Certified correlations of the spin-(½, ½, 1) Heisenberg double sawtooth chain

Each cell n ∈ ℤ has spins aₙ, bₙ and cₙ of lengths ½, ½ and 1 (ħ = 1), and

H = Σₙ [aₙ·bₙ + aₙ·cₙ + bₙ·aₙ₊₁ + cₙ·aₙ₊₁ + 1.5 aₙ·aₙ₊₁].

Bound the mean of O = aₙ·cₙ, averaged over n, in every ground state, and then other correlations.

Bounds, including those on probabilities, are rounded outwards (lower ones down, upper ones up). Widths and probabilities come from the printed bounds.

The spectrum of O runs from −1 to 0.5. A matrix-product state of bond dimension χ = 48 has energy at most U = −1.707 per cell. A ground state of H is a trial state for H + tΣₙO, so if that operator's energy is at least L(t), then t⟨O⟩ ≥ L(t) − U.

For t = 1, that operator is the sum of the translates of

K = 0.3 a₁·b₁ + 0.7 a₂·b₂ + 0.4 a₁·c₁ + 1.6 a₂·c₂ + b₁·a₂ + c₁·a₂ + 1.5 a₁·a₂.

The lowest sectors of K begin at −2.259 for total spin 1, −2.5413 for 2 and −2.480 for 3. So ⟨O⟩ ≥ (−2.542 + 1.707)/1 ≥ −0.835.

For t = −0.5, take

K = 0.46 a₁·b₁ + 0.54 a₂·b₂ + 0.4 a₁·c₁ + 0.1 a₂·c₂ + b₁·a₂ + c₁·a₂ + 1.5 a₁·a₂.

The lowest sectors of K begin at −1.494 for total spin 1, −1.544 for 2 and −1.549 for 3. So ⟨O⟩ ≤ (−1.549 + 1.707)/(−0.5) ≤ −0.316.

Averaged over translations, any state's density matrix on the consecutive sites a₁, b₁, c₁, a₂, b₂, c₂, a₃, b₃, c₃ (written a₁…c₃) has equal marginals on its first and last six spins. Minimizing the energy over all such matrices, at round values of t picked with hindsight from the optimization below, gives:

t | L(t) | ⟨O⟩
−0.2 | −1.5945 | ≤ −0.562
−0.1 | −1.6493 | ≤ −0.577
−0.05 | −1.6789 | ≤ −0.562
0.05 | −1.7421 | ≥ −0.702
0.1 | −1.7755 | ≥ −0.685
0.2 | −1.8454 | ≥ −0.692

With t optimized for each side, and shown rounded, the interval closes as follows. Each row rests on separate certificates, which are not printed. At infinite t, H drops out, which leaves a bound on O alone, such as an end of its spectrum. Widths are fractions of the operator's spectral range.

best cluster tried of each length, by L(0) | L(0) | best t (lower, upper) | ⟨O⟩ | width | time
a₁…a₂ | −2.12501 | ∞, −0.79 | −1 to 0.069 | 71% | 0.06 s
c₁…a₃ | −1.980 | ∞, −0.65 | −1 to −0.218 | 52% | 0.1 s
a₁…c₂ | −1.782 | 0.7843, −0.519 | −0.829 to −0.324 | 34% | 0.2 s
a₁…a₃ | −1.7116 | 0.144, −0.1227 | −0.698 to −0.560 | 9.2% | 0.3 s
c₁…a₄ | −1.7105 | 0.124, −0.11 | −0.690 to −0.571 | 7.9% | 0.5 s
a₁…c₃ | −1.7099 | 0.1119, −0.10 | −0.684 to −0.577 | 7.1% | 1 s

Without any U, a₁…c₃ allows −1 to 0.5; with U = −1.12499 (χ = 1), −1 to 0.313; with U = −1.63 (χ = 2), −0.868 to −0.317; with U = −1.7027 (χ = 4), −0.714 to −0.544.

The same method bounds other means. The last two columns, from the density matrix that gives L(0) and from the trial state, are uncertified.

operator | spectral range | proved on a₁…c₃ | width | at L(0) | trial state
aₙ·bₙ | 1 | −0.355 to −0.277 | 7.8% | −0.316 | −0.319
aₙ·cₙ | 1.5 | −0.684 to −0.577 | 7.1% | −0.632 | −0.637
aₙ·aₙ₊₁ | 1 | 0.099 to 0.150 | 5.1% | 0.126 | 0.137
bₙ·cₙ | 1.5 | 0.4947 to 0.5 | 0.35% | 0.5000 | 0.5000
cₙ·bₙ₊₁ | 1.5 | 0.384 to 0.439 | 3.7% | 0.415 | 0.423
bₙ·bₙ₊₁ | 1 | 0.189 to 0.222 | 3.3% | 0.207 | 0.211
cₙ·cₙ₊₁ | 3 | 0.780 to 0.871 | 3.0% | 0.829 | 0.845
aₙ·bₙ₊₁ | 1 | −0.143 to −0.079 | 6.4% | −0.111 | −0.119
cₙ·aₙ₊₂ | 1.5 | −0.281 to −0.153 | 8.5% | −0.221 | −0.237

These averages over n have consequences. The spins aₙ and bₙ are entangled for at least some n, as −0.277 < −0.25, the limit for separable states, and form a singlet with mean probability 52.7 to 60.5%. The spins aₙ and cₙ are entangled for at least some n, as −0.577 < −0.5. The term 1.5 aₙ·aₙ₊₁ has a positive mean energy, at least 0.148.